A spin-7 Bose gas with collision energies 9, 1, 5, 0, 3, 9, 0, 2: bounds for all particle numbers

N bosons of spin f = 7 share one spatial mode, so each has 15 states. With n_F the number of pairs of total spin F = 0, 2, 4, 6, 8, 10, 12, 14,
H = 9 n₀ + n₂ + 5 n₄ + 3 n₈ + 9 n₁₀ + 2 n₁₄.
Bound the ground-state energy E_N for every N, and the energy per pair e = lim 2E_N/N².

Bounds are rounded outwards (lower ones down, upper ones up), and the certificate's constant and x_F terms down. Gaps and percentages come from the printed numbers.

The energy per pair is linear in the fractions x_F of pairs with each F, and any condensate bounds it from above. In one Zeeman state the x_F are squared Clebsch–Gordan coefficients, and the energies are about 2 for |7⟩, 1.037 for |6⟩, 3.908 for |5⟩, 3.144 for |4⟩, 2.372 for |3⟩, 2.970 for |2⟩, 2.612 for |1⟩ and 3.087 for |0⟩. The lowest has x = (0, 0, 0, 0, 0, 0, 13/27, 14/27) and the energy 28/27. Among all superpositions of two Zeeman states, the following have the two lowest interior minima. The state √p |7⟩ + √(1 − p) |4⟩ has at most 2 p² + 3.1436 (1 − p)² + (8/9) p(1 − p), which is at most 1.432 at p = 0.634. The state √p |7⟩ + √(1 − p) |5⟩ has at most 2 p² + 3.9081 (1 − p)² + (52/27) p(1 − p), which is at most 1.730 at p = 37/50. A search over all 15 amplitudes finds nothing below the best of these, so e ≤ 1.038, with x ≈ (0, 0, 0, 0, 0, 0, 0.481, 0.519).

For k = 1, …, 14, the rank-k multipole's square, N + 2 Σ R_k(F) n_F with the 6j symbol R_k(F) = 15{7 7 F; 7 7 k}, isn't negative. So G_k = Σ R_k(F) x_F ≥ −1/(N − 1), which tends to 0. Minimizing over the x_F under such conditions bounds e from below. Start from e ≥ 0 at x₆ = 1, and each time impose the violated one that gains most. Only the closest runners-up are named, and bounds come from the unrounded minima.
1. G₄ ≈ x₀ + 0.5079 x₂ − 0.1959 x₄ − 0.4307 x₆ + 0.0043 x₈ + 0.3929 x₁₀ − 0.1796 x₁₂ + 0.2583 x₁₄ is −0.431 there. Imposing G₄ ≥ 0 gives e ≥ 0.261, at x₂ ≈ 0.261 and x₁₂ ≈ 0.739. In its place, G₁ (which was −0.63) would give no gain, G₇ (which was −0.36) would give no gain and G₁₀ (which was −0.33) would give no gain.
2. G₁₀ ≈ x₀ − 0.5065 x₂ + 0.3929 x₄ − 0.3331 x₆ + 0.2083 x₈ + 0.2637 x₁₀ + 0.0296 x₁₂ + 0.0003 x₁₄ is −0.110 there. Imposing G₁₀ ≥ 0 gives e ≥ 0.686, at x₀ ≈ 0.0584, x₂ ≈ 0.1610 and x₁₂ ≈ 0.7806. In its place, G₃ (which was −0.52) would give 0.651, G₁₂ (which was −0.069) would give 0.344 and G₁₃ (which was −0.025) would give 0.298.
3. G₃ = (−18564 x₀ − 12867 x₂ − 2549 x₄ + 6405 x₆ + 7890 x₈ + 81 x₁₀ − 8567 x₁₂ + 8281 x₁₄)/18564 is −0.530 there. Imposing G₃ ≥ 0 gives e ≥ 0.938, at x₆ ≈ 0.058, x₈ ≈ 0.024, x₁₂ ≈ 0.484 and x₁₄ ≈ 0.434. In its place, G₁₃ (which was −0.074) would give 0.770.
All 14 now hold. As Σ x_F = 1,
9 x₀ + x₂ + 5 x₄ + 3 x₈ + 9 x₁₀ + 2 x₁₄ ≥ 0.9381 + 0.07471 G₄ + 5.136 G₁₀ + 2.333 G₃ + 5.1841 x₀ + 4.2426 x₂ + 2.3788 x₄ + 6.6677 x₁₀,
so for every N, 0.9381 N(N − 1) − 7.54371 N ≤ 2E_N ≤ (28/27) N(N − 1). This certificate is rounded.

Unrounded, the best condensate has, for k ≤ 8, G₁ ≈ 0.64, G₂ ≈ 0.22, G₃ ≈ 0.0091, G₄ ≈ 0.047, G₅ ≈ 0.17, G₆ ≈ 0.22, G₇ ≈ 0.18, G₈ ≈ 0.11. With its energy rounded up to 1.038, the excess of 0.0999 over 0.9381 comes from the certificate's terms (multiplier times value in the unrounded state), led by 5.136·0.0144 for G₁₀ (74%), 2.333·0.00910 for G₃ (21%) and 0.07471·0.0474 for G₄ (4%). The other 1% is rounding.

Any q of the bosons have at least the q-particle ground energy, so that energy per pair also bounds e. It can be taken for the plain H, or after subtracting the best multiples of the G_k.
q | levels | e ≥, plain | e ≥, with G_k | gap | time
2 | 8 | 0.000 | 0.938 | 5.2% | 1 ms
3 | 32 | 0.518 | 0.947 | 4.7% | 0.1 s
4 | 126 | 0.691 | 0.972 | 3.4% | 0.3 s
Gaps are shares of 119/40 − 1.038, the gain over the mean pair energy. So 0.972 ≤ e ≤ 1.038, with the lower bound from the row q = 4, whose own certificate isn't printed. With the energy capped at that upper bound, the linear program proves that the optimal condensate has x₀ ≤ 0.015 and a spin per boson, √(56 G₁), of 4.78 to 6.01.

At finite N, the bounds on E_N are:
N | ≥ (same certificate) | ≥ (linear program at this N) | ≤ (diagonalization) | ≤ (condensate)
4 | −9.5 | 0.0 | 4.2 | 6.3
5 | −9.5 | 0.0 | 7.8 | 10.4
6 | −8.6 | 1.4 | 12.5 | 15.6
8 | −4.0 | 8.4 | 24.9 | 29.1